The saturation field of the Hubbard model with correlated hopping on a chain with four-rings and five sites per cell

Spin-½ electrons move on an infinite one-dimensional lattice with sites A, B, C, D and E in each cell. Each cell's bonds, with the far end's cell offset in brackets, are of four types:
  α: A–B
  β: B–C, B–D
  γ: C–E, D–E
  δ: B–E(1)
Coordination numbers are 1 for A, 4 for B, 2 for C and D, and 3 for E.

  H = Σ_bonds [−t T_ij + κ(X_ij + X_ji)] + Σ_sites U d_i,

with T_ij = Σ_σ (c†_iσ c_jσ + h.c.), n_i = n_i↑ + n_i↓, d_i = n_i↑ n_i↓ and X_ij = Σ_σ (c†_iσ c_jσ + h.c.) n_i,−σ. Here t = 1, κ = 0.4 and U = 16. There is n = 1 electron per site. A field adds −ω times the total Sᶻ. What is the least ω = ω_c at which the state with all spins up is a ground state?

Bounds are rounded outwards (lower ones down, upper ones up), and Lanczos's values of Δ up. Percentages come from the printed bounds.

A lower bound on ω_c. The polarized state cannot hop, and is an eigenstate of H with energy 0 per site. If one flipped spin changes H by Δ, a dilute gas of them wins for ω < −Δ. Apply −S⁻_A + 4 S⁻_B − 2 S⁻_C − 2 S⁻_D + 3 S⁻_E, summed over the cells R with phase exp(ikR) at k = π. Lanczos's recursion from this state has the diagonal elements 0, 16, ≈15.966, ≈12.703, ≈4.2215 and squared couplings 1764/425, 10891/2975, ≈2.5804, ≈44.075. Numbers marked ≈ are rounded from exact fractions, which the later steps use. Two vectors give Δ = 8 − √(64 + 1764/425) ≤ −0.2553, and further ones −0.2588, −0.2589 and −0.2590.
A larger basis has every configuration, up to translation, that H reaches in a few steps from a flip within one site. With 153 of them, the lowest Δ is about −0.224 at k = 0, −0.229 at π/6, −0.238 at π/3, −0.247 at π/2, −0.254 at 2π/3, −0.258 at 5π/6 and −0.259 at π. At k = π the proved bounds are:
steps | configurations | ω_c is at least
1 | 17 | 0.2559
2 | 35 | 0.2594
Going on to 203 configurations adds nothing at this precision.
The flip can also fall apart. A hole at k = π changes H by at most −2.6855, and a distant down electron at k = 0 by at most 15.4629, which together prove nothing.

An upper bound. Spread the terms of one cell of H − ωSᶻ − μ Σ n_i over equivalent places in a cluster operator h, or in several (I, II, …). The whole is then a positive sum of symmetric copies of these, so if all spins up is lowest in each, it is an exact ground state. The table has the least ω for which this was proved, with each type of term's total shared equally and with the shares optimized. In equal sharing, each of several clusters counts once for every symmetric copy that it has per cell. The equivalent sites are C ~ D. Sites are named by position, so B1 is site B of cell 1.
row | sites | bonds | equal weights | optimized | excess over 0.2594 | seconds
(a) | A0 B0; B0 C0; C0 E0; B0 E1 | 1α; 1β; 1γ; 1δ | 1.016 | 0.604 | 133% | 0.2
(b) | A0 B0 C0; B0 C1 E1 | 1α 1β; 1γ 1δ | 0.778 | 0.480 | 85% | 0.2
(c) | B0 C0 E0; A0 B0 E1 | 1β 1γ; 1α 1δ | 0.893 | 0.414 | 60% | 0.2
(d) | A0 B0 C0 E0; A0 B0 C0 E1 | 1α 1β 1γ; 1α 1β 1δ | 0.720 | 0.357 | 38% | 0.5
(e) | A0 B0 C0 E0; B0 C1 D1 E1 | 1α 1β 1γ; 2γ 1δ | 0.867 | 0.354 | 36% | 0.5
(f) | A0 B0 C0 E0 E1 | 1α 1β 1γ 1δ | 0.385 | 0.353 | 36% | 0.3
(g) | A0 B0 C0 D0 E0 E1 | 1α 2β 2γ 1δ | 0.323 | 0.306 | 18% | 0.7
(h) | A0 B0 A1 B1 C1 D1 E1 | 2α 2β 2γ 1δ | 0.353 | 0.313 | 21% | 3
(i) | B0 A1 B1 C1 D1 E1 E2 | 1α 2β 2γ 2δ | 0.474 | 0.261 | 0.62% | 4

Row (i) is best, and equal weights reach only 0.323. Result: 0.2594 ≤ ω_c ≤ 0.261. So no larger complex can lie more than 0.0016 per flip below the best of the trial states. The upper bound comes from row (i), by a separate certificate that is not shown.